Weighted cluster bounds for the t–J–V model on a two-dimensional net with hexagons, 8-rings and five sites per cell at n = 7/10

Spin-½ electrons move on an infinite two-dimensional lattice with sites A, B, C, D and E in each cell, and the operators c are projected so that no site is doubly occupied. Each cell's bonds, with the far end's cell offset in brackets, are of four types:
  α: A–C, A–E
  β: B–D, B–D(0,1)
  γ: B–E, B–C(0,1)
  δ: D–A(1,1)
Coordination numbers are 3 for A and D, 4 for B, and 2 for C and E.

  H = Σ_bonds [−t T_ij + V n_i n_j + J(S_i·S_j − (1/4) n_i n_j)],

with T_ij = Σ_σ (c†_iσ c_jσ + h.c.), n_i = n_i↑ + n_i↓ and S_i the spin at i. Here t = 1, V = 2 and J = 1. There are n = 7/10 electrons per site, or 7/2 per cell, and e is the ground-state energy per site. How well do clusters of 2 to 10 sites bound e from below?

Bounds are rounded outwards (lower ones down, upper ones up), and levels are rounded down unless marked “about”. Unless stated otherwise, gaps and percentages come from the printed numbers.

Single bonds. Sharing each site's terms equally among its bonds writes H − μ Σ n_i, with μ = 6, as a sum of two-site operators h.
  α, 2 per cell (1 = A, 2 = C): h = −T_12 + S_1·S_2 + 1.75 n_1 n_2 − 2 n_1 − 3 n_2. With N = 0 to 2 electrons the lowest levels are 0, −2.5 − 0.5√5 ≥ −3.6181 and −4.
  β, 2 per cell (1 = B, 2 = D): h = −T_12 + S_1·S_2 + 1.75 n_1 n_2 − 1.5 n_1 − 2 n_2. The levels are 0, −1.75 − 0.25√17 ≥ −2.7808 and −2.5.
  γ, 2 per cell (1 = B, 2 = E): h = −T_12 + S_1·S_2 + 1.75 n_1 n_2 − 1.5 n_1 − 3 n_2. The levels are 0, −3.5 and −3.5.
  δ, 1 per cell (1 = D, 2 = A): h = −T_12 + S_1·S_2 + 1.75 n_1 n_2 − 2(n_1 + n_2). The levels are 0, −3 and −3.
A cell has ⟨Σ n_i⟩ = 3.5, so e ≥ [2 × (−4) + 2 × (−2.7808) + 2 × (−3.5) − 3 + 6 × 3.5]/5 ≥ −0.5124.

Upper bounds come from trial states. Uncorrelated sites, filled at random, have energy 1.2005. A Fermi sea with one fixed spin direction on each site in a doubled cell (a net spin of 0.25 per site, densities that differ by up to 0.87 on equivalent sites) gives e ≤ 0.2469. Separate strips holding 13/14 of the bonds, in matrix-product states of bond dimension 120, give e ≤ 0.1647. A gap is the distance from a lower bound to 0.1647, relative to the energy 1.2005 − 0.1647 = 1.0358 gained over the uncorrelated sites.

Anderson's clusters. Averaging a ground state over the lattice's symmetries keeps its energy and gives equivalent terms equal means. The equivalent sites are C ~ E. So if a cluster operator h has the same total coefficient, for each type of term, as one cell of H − μ Σ n_i, then 5e − 3.5μ = ⟨h⟩, which is at least the lowest level λ of h over all sectors of particle number and Sᶻ. Each bound has its own best μ, and a cluster's means refer to a mixture of the lowest states of h with the right density. Several clusters (I, II, …) may share h, and then their λ add. In equal sharing, each of them counts once for every symmetric copy that it has per cell. The table gives the lower bound on e when each total is shared equally, and when the shares are optimized. Sites are named by position, so B10 is site B of cell (1,0).
row | sites | shape | bonds | largest sector | equal weights | optimized | gap | seconds
(a) | A00 B00 E00; B00 D00 A11 | path; path | 1α 1γ; 1β 1δ | 6 | −0.4345 | −0.3809 | 53% | <0.1
(b) | A00 B00 D00 E00; D00 A11 C11 E11 | path; star | 1α 1β 1γ; 2α 1δ | 12 | −0.4487 | −0.2429 | 39% | <0.1
(c) | D00 B10 A11 C11; B00 B01 D01 A12 | path; star | 1α 1γ 1δ; 2β 1δ | 12 | −0.4462 | −0.1825 | 34% | <0.1
(d) | A00 B00 D00 E00 A11 | path | 1α 1β 1γ 1δ | 30 | −0.2494 | −0.1722 | 33% | <0.1
(e) | B00 D00 A11 B11 E11 | path | 1α 1β 1γ 1δ | 30 | −0.2881 | −0.2812 | 43% | <0.1
(f) | D00 B10 A11 C11 D11 E11 | tree | 2α 1β 1γ 1δ | 90 | −0.2930 | −0.2234 | 37% | 0.1
(g) | B00 D00 A11 B11 C11 E11 | tree | 2α 1β 1γ 1δ | 90 | −0.3505 | −0.2014 | 35% | 0.1
(h) | B00 A01 B01 C01 D01 E01 A12 | 6-ring, one dangling site | 2α 2β 2γ 1δ | 210 | −0.0973 | −0.0170 | 18% | 0.2
(i) | B00 B01 D01 B11 A12 C12 E12 | tree | 2α 2β 1γ 1δ | 210 | −0.2503 | −0.0754 | 23% | 0.2
(j) | D00 B10 E10 A11 B11 C11 D11 E11 | 6-ring, two dangling sites | 2α 2β 3γ 1δ | 560 | −0.0932 | −0.0317 | 19% | 0.6
(k) | D00 B10 A11 B11 C11 D11 E11 A22 | 6-ring, two dangling sites | 2α 2β 2γ 2δ | 560 | −0.2960 | 0.0120 | 15% | 0.4
(l) | D00 B10 E10 A11 B11 C11 D11 E11 C12 | 6-ring, three dangling sites | 2α 2β 4γ 1δ | 1680 | −0.1103 | −0.0264 | 18% | 0.7
(m) | B00 D00 E00 A01 B01 C01 D01 E01 A12 | 6-ring, three dangling sites | 2α 3β 3γ 1δ | 1680 | −0.2809 | 0.0217 | 14% | 3
(n) | D00 B10 E10 A11 B11 C11 D11 E11 C12 A22 | 6-ring, four dangling sites | 2α 2β 4γ 2δ | 4200 | −0.3267 | 0.0402 | 12% | 5
(o) | D00 B10 D10 E10 A11 B11 C11 D11 E11 A22 | 6-ring, four dangling sites | 2α 3β 3γ 2δ | 4200 | −0.3153 | 0.0596 | 10% | 18
With equal weights (b), (c), (f), (g), (i), (k), (l), (m), (n) and (o) each lose to some smaller cluster. Optimized, (h) with 7 sites beats every equal-weight row.

Number the sites as listed, from 1. Row (a) has bonds α 13, γ 23 in I and β 12, δ 23 in II. Its optimized weights, at μ = 4.57, round to
  h on I = −2 T_13 − 2 T_23 + 2 S_1·S_3 + 2 S_2·S_3 + 3.5 n_1 n_3 + 3.5 n_2 n_3 − 3.84 n_1 − 2.97 n_2 − 9.14 n_3.
  h on II = −2 T_12 − T_23 + 2 S_1·S_2 + S_2·S_3 + 3.5 n_1 n_2 + 1.75 n_2 n_3 − 0.73 n_3 − 1.6 n_1 − 4.57 n_2.
With 0, 1, 2, … electrons the lowest levels are about 0.00, −10.30, −12.158, −10.95 on I; 0.00, −5.737, −5.741, −3.27 on II. The proved minima give e ≥ [−12.1582 − 5.7415 + 4.57 × 3.5]/5 ≥ −0.3810. A separate certificate, not shown, has less rounded coefficients, and its own minima over all particle numbers give −0.3809.

Row (c) has bonds α 34, γ 24, δ 13 in I and β 13 23, δ 34 in II. Its optimized weights, at μ = 4.44, round to
  h on I = −2 T_34 − 2 T_24 − 0.64 T_13 + 2 S_3·S_4 + 2 S_2·S_4 + 1.03 S_1·S_3 + 3.5 n_3 n_4 + 3.5 n_2 n_4 + 0.26 n_1 n_3 − 3.2 n_3 − 2.73 n_2 − 8.88 n_4 − 0.23 n_1.
  h on II = −2(T_13 + T_23)/2 − 0.36 T_34 + 2(S_1·S_3 + S_2·S_3)/2 − 0.03 S_3·S_4 + 3.5(n_1 n_3 + n_2 n_3)/2 + 1.49 n_3 n_4 − 1.24 n_4 − 1.71(n_1 + n_2)/2 − 4.21 n_3.
The levels are about 0.00, −10.02, −11.567, −11.570, −10.37 on I; 0.00, −4.76, −4.885, −4.880, −3.18 on II. The proved minima give e ≥ [−11.5703 − 4.8854 + 4.44 × 3.5]/5 ≥ −0.1832. A separate certificate with less rounded coefficients gives −0.1825.

Row (d) has bonds α 14, β 23, γ 24, δ 35. Its optimized weights, at μ = 4.26, round to
  h = −2 T_14 − 2 T_23 − 2 T_24 − T_35 + 2 S_1·S_4 + 2 S_2·S_3 + 2 S_2·S_4 + S_3·S_5 + 3.5 n_1 n_4 + 3.5 n_2 n_3 + 3.5 n_2 n_4 + 1.75 n_3 n_5 − 2.97 n_1 − 1.29 n_5 − 4.26 n_2 − 8.52 n_4 − 4.26 n_3.
The levels are about 0.00, −9.91, −15.24, −15.772, −15.769, −12.43. The proved minimum gives e ≥ [−15.7719 + 4.26 × 3.5]/5 ≥ −0.1724. A separate certificate with less rounded coefficients gives −0.1722.

Row (m) has bonds α 46 48, β 12 17 57, γ 13 16 58, δ 79. In its certificate, at μ = 4.38, h is the sum over rows of the coefficient times the average of the operators.
operators | equal share | mean at equal shares (uncertified) | optimized coefficient, rounded
T_ij on α bonds, total −2:
  T_46 | 1/2 | 0.49 | −1.4
  T_48 | 1/2 | 0.70 | −0.6
T_ij on β bonds, total −2:
  T_12 | 1/3 | 0.45 | −0.3
  T_17 | 1/3 | 0.20 | −1.17
  T_57 | 1/3 | 0.57 | −0.53
T_ij on γ bonds, total −2:
  T_13 | 1/3 | 0.32 | −0.36
  T_16 | 1/3 | 0.26 | −1.18
  T_58 | 1/3 | 0.13 | −0.46
S_i·S_j on α bonds, total 2:
  S_4·S_6 | 1/2 | −0.11 | 1.06
  S_4·S_8 | 1/2 | −0.05 | 0.94
n_i n_j on α bonds, total 3.5:
  n_4 n_6 | 1/2 | 0.19 | 2.34
  n_4 n_8 | 1/2 | 0.10 | 1.16
S_i·S_j on β bonds, total 2:
  S_1·S_2 | 1/3 | −0.04 | 0.46
  S_1·S_7 | 1/3 | −0.004 | 1.48
  S_5·S_7 | 1/3 | −0.11 | 0.06
n_i n_j on β bonds, total 3.5:
  n_1 n_2 | 1/3 | 0.10 | 0.93
  n_1 n_7 | 1/3 | 0.04 | 1.54
  n_5 n_7 | 1/3 | 0.25 | 1.03
S_i·S_j on γ bonds, total 2:
  S_1·S_3 | 1/3 | −0.06 | 0.48
  S_1·S_6 | 1/3 | −0.02 | 1.09
  S_5·S_8 | 1/3 | −0.36 | 0.43
n_i n_j on γ bonds, total 3.5:
  n_1 n_3 | 1/3 | 0.13 | 1
  n_1 n_6 | 1/3 | 0.12 | 1.94
  n_5 n_8 | 1/3 | 0.67 | 0.56
n_i on A, total −4.38:
  n_4 | 1/2 | 0.28 | −3.14
  n_9 | 1/2 | 0.82 | −1.24
n_i on B, total −4.38:
  n_1 | 1/2 | 0.16 | −3.33
  n_5 | 1/2 | 0.83 | −1.05
n_i on C and E, total −8.76:
  n_3 | 1/3 | 0.97 | −0.62
  n_6 | 1/3 | 0.89 | −5.85
  n_8 | 1/3 | 0.82 | −2.29
n_i on D, total −4.38:
  n_2 | 1/2 | 0.94 | −0.52
  n_7 | 1/2 | 0.41 | −3.86
The terms that leave no choice add −T_79 + S_7·S_9 + 1.75 n_7 n_9.
The levels are about 0.00, −6.85, −11.51, −13.96, −15.220, −15.196, −15.222, −15.221, −14.69, −12.65. The proved minimum gives e ≥ [−15.2221 + 4.38 × 3.5]/5 ≥ 0.0215. A separate certificate with less rounded coefficients gives 0.0217. Equal weights let ⟨n_5⟩ exceed ⟨n_1⟩ by 0.67, and the optimum brings both to about 0.34.

Reweighting (m) gains 0.3026, or 68% of its gap at equal weights. By the unrounded bounds of separate runs, reweighting only n_i gives 80% of that gain, only n_i n_j gives 30%, only S_i·S_j gives 16% and only T_ij gives 12%. Reweighting all but n_i gives 46%, all but n_i n_j gives over 99%, all but S_i·S_j gives 97% and all but T_ij gives 96%.

The gap 0.1430 of (m) splits among the terms of H by the difference of their uncertified means:
term | coefficient per site | mean in the bound | in the best trial state | part of the gap
T_ij on α bonds | −0.4 | 0.37340 | 0.23581 | 0.0550
T_ij on β bonds | −0.4 | 0.43121 | 0.33373 | 0.0390
T_ij on γ bonds | −0.4 | 0.41138 | 0.38407 | 0.0109
T_ij on δ bonds | −0.2 | 0.44011 | 0.28067 | 0.0319
S_i·S_j on α bonds | 0.4 | −0.26786 | −0.24673 | 0.0085
n_i n_j on α bonds | 0.7 | 0.50385 | 0.52910 | 0.0177
S_i·S_j on β bonds | 0.4 | −0.06305 | −0.02012 | 0.0172
n_i n_j on β bonds | 0.7 | 0.20630 | 0.13206 | −0.0520
S_i·S_j on γ bonds | 0.4 | −0.06654 | −0.03534 | 0.0125
n_i n_j on γ bonds | 0.7 | 0.23735 | 0.13802 | −0.0695
S_i·S_j on δ bonds | 0.2 | −0.32100 | −0.03189 | 0.0578
n_i n_j on δ bonds | 0.35 | 0.44610 | 0.48574 | 0.0139
These approximate parts add up to 0.1429.

Result: 0.0596 ≤ e ≤ 0.1647, a gap of 10%. The lower bound comes from row (o), by a separate certificate that is not shown. The best mean-field energy found, 0.2469, is too high by 0.0822 to 0.1873.